Barta and Temple with polynomials for a quadratic-plus-quartic potential in a disc

(a) A particle in the unit disc, with ψ = 0 on the boundary, has H = −∇² + V with V = 8r² + 2r⁴ (ħ²/2m = 1). E₀ is its lowest energy. Enclose E₀.
(b) As in (a), with V = 8r² + 20r⁴.

Bounds are rounded outwards (lower ones down, upper ones up), the second level without V is rounded down, and energy variances are rounded up. Gaps and percentages come from the rounded numbers as printed.

(a) The ground state has no node, so work among radial states. Here ∇²ψ = ψ″ + ψ′/r, with weight r.

If ψ > 0 inside, Barta's inequality gives E₀ ≥ inf U, where U = Hψ/ψ.

For ψ = (1 − r²)(1 − r²/3) = 1 − 4r²/3 + r⁴/3, Hψ = 16/3 + 8r²/3 − 26r⁴/3 + 2r⁸/3, and
  (3 − r²)(U − 16/3) = 88r²/3 − 2r⁴ − 2r⁶ = r²(1 − r²)(4 + 2r²) + 76r²/3 ≥ 0
so E₀ ≥ 16/3 > 5.3333.

For ψ = (1 − r²)(1 − 17r²/20 + 2r⁴/5) = 1 − 37r²/20 + 5r⁴/4 − 2r⁶/5, Hψ = 37/5 − 12r² + 8r⁴/5 + 63r⁶/10 − 7r⁸/10 − 4r¹⁰/5, and
  (1 − r)(1 + r)(20 − 17r² + 8r⁴)(U − 37/5) = 169r²/5 − 153r⁴ + 926r⁶/5 − 14r⁸ − 16r¹⁰ = r²(r² − 1/2)²[(1 − r²)(46 + 16r²) + 19719/340] + (18769/340)r²(r² − 103/274)² ≥ 0
so E₀ ≥ 37/5 = 7.4.

Without V the second level of this sector is j² > 30, with j the second zero of the Bessel function of order 0. As
  V = 8r² + 2r⁴ ≥ 0
H's second level is E₁ ≥ 30 = ρ. If E₁ ≥ ρ, then (H − E₀)(H − ρ) ≥ 0, so a state of mean energy η < ρ and variance σ² gives Temple's bounds η − σ²/(ρ − η) ≤ E₀ ≤ η.

For ψ = 1 − 7r²/4 + r⁴ − r⁶/4, (H − 8)ψ = −1 + 6r² − 11r⁴ + 13r⁶/2 − r¹⁰/2. Averaging over the normalized measure, ⟨rⁿ⟩ = 2/(n + 2). Then
  ‖ψ‖² = ⟨1 − 7r²/2 + 81r⁴/16 − 4r⁶ + 15r⁸/8 − r¹⁰/2 + r¹²/16⟩ = 1 − 7/4 + 27/16 − 1 + 3/8 − 1/12 + 1/112 = 5/21
  (ψ, (H − 8)ψ) = ⟨−1 + 31r²/4 − 45r⁴/2 + 32r⁶ − 191r⁸/8 + 35r¹⁰/4 − 3r¹²/4 − r¹⁴/2 + r¹⁶/8⟩ = −1 + 31/8 − 15/2 + 8 − 191/40 + 35/24 − 3/28 − 1/16 + 1/72 = −491/5040
  ‖(H − 8)ψ‖² = ⟨1 − 12r² + 58r⁴ − 145r⁶ + 199r⁸ − 142r¹⁰ + 145r¹²/4 + 11r¹⁴ − 13r¹⁶/2 + r²⁰/4⟩ = 1 − 6 + 58/3 − 145/4 + 199/5 − 71/3 + 145/28 + 11/8 − 13/18 + 1/44 = 1961/27720
so η = 8 + (−491/5040)/(5/21) = 9109/1200 and σ² = (1961/27720)/(5/21) − (491/1200)² < 0.13. Thus E₀ ≥ 9109/1200 − 0.13/(30 − 9109/1200) > 7.5850.

So 7.5850 ≤ E₀ ≤ 7.5909, a gap of 0.10% of the kinetic energy (5.88). Numerically (uncertified) E₀ ≈ 7.58638. On the same scale the lower bounds 5.3333, 7.4000 and 7.5850 miss it by 38%, 3.2% and 0.023%, and the upper by 0.077%.

(b) For ψ = (1 − r²)(1 − r²/3) = 1 − 4r²/3 + r⁴/3, Hψ = 16/3 + 8r²/3 + 28r⁴/3 − 24r⁶ + 20r⁸/3, and
  (3 − r²)(U − 16/3) = 88r²/3 + 52r⁴ − 20r⁶ = r⁴(52 − 20r²) + 88r²/3 ≥ 0
so E₀ ≥ 16/3 > 5.3333.

As
  V = 8r² + 20r⁴ ≥ 0
H's second level is E₁ ≥ 30 = ρ.

For ψ = 1 − 13r²/6 + 5r⁴/3 − r⁶/2, (H − 9)ψ = −1/3 + 5r²/6 + 17r⁴/3 − 51r⁶/2 + 88r⁸/3 − 10r¹⁰. Averaging over the normalized measure, ⟨rⁿ⟩ = 2/(n + 2). Then
  ‖ψ‖² = ⟨1 − 13r²/3 + 289r⁴/36 − 74r⁶/9 + 89r⁸/18 − 5r¹⁰/3 + r¹²/4⟩ = 1 − 13/6 + 289/108 − 37/18 + 89/90 − 5/18 + 1/28 = 379/1890
  (ψ, (H − 9)ψ) = ⟨−1/3 + 14r²/9 + 119r⁴/36 − 326r⁶/9 + 1685r⁸/18 − 1070r¹⁰/9 + 2999r¹²/36 − 94r¹⁴/3 + 5r¹⁶⟩ = −1/3 + 7/9 + 119/108 − 163/18 + 337/18 − 535/27 + 2999/252 − 47/12 + 5/9 = −47/756
  ‖(H − 9)ψ‖² = ⟨1/9 − 5r²/9 − 37r⁴/12 + 238r⁶/9 − 539r⁸/18 − 2101r¹⁰/9 + 34777r¹²/36 − 4828r¹⁴/3 + 12334r¹⁶/9 − 1760r¹⁸/3 + 100r²⁰⟩ = 1/9 − 5/18 − 37/36 + 119/18 − 539/90 − 2101/54 + 34777/252 − 1207/6 + 12334/81 − 176/3 + 100/11 = 1669/31185
so η = 9 + (−47/756)/(379/1890) = 6587/758 and σ² = (1669/31185)/(379/1890) − (235/758)² < 0.171. Thus E₀ ≥ 6587/758 − 0.171/(30 − 6587/758) > 8.6819.

So 8.6819 ≤ E₀ ≤ 8.6900, a gap of 0.13% of the kinetic energy (6.15). Numerically (uncertified) E₀ ≈ 8.68773. On the same scale the lower bounds 5.3333 and 8.6819 miss it by 55% and 0.095%, and the upper by 0.037%.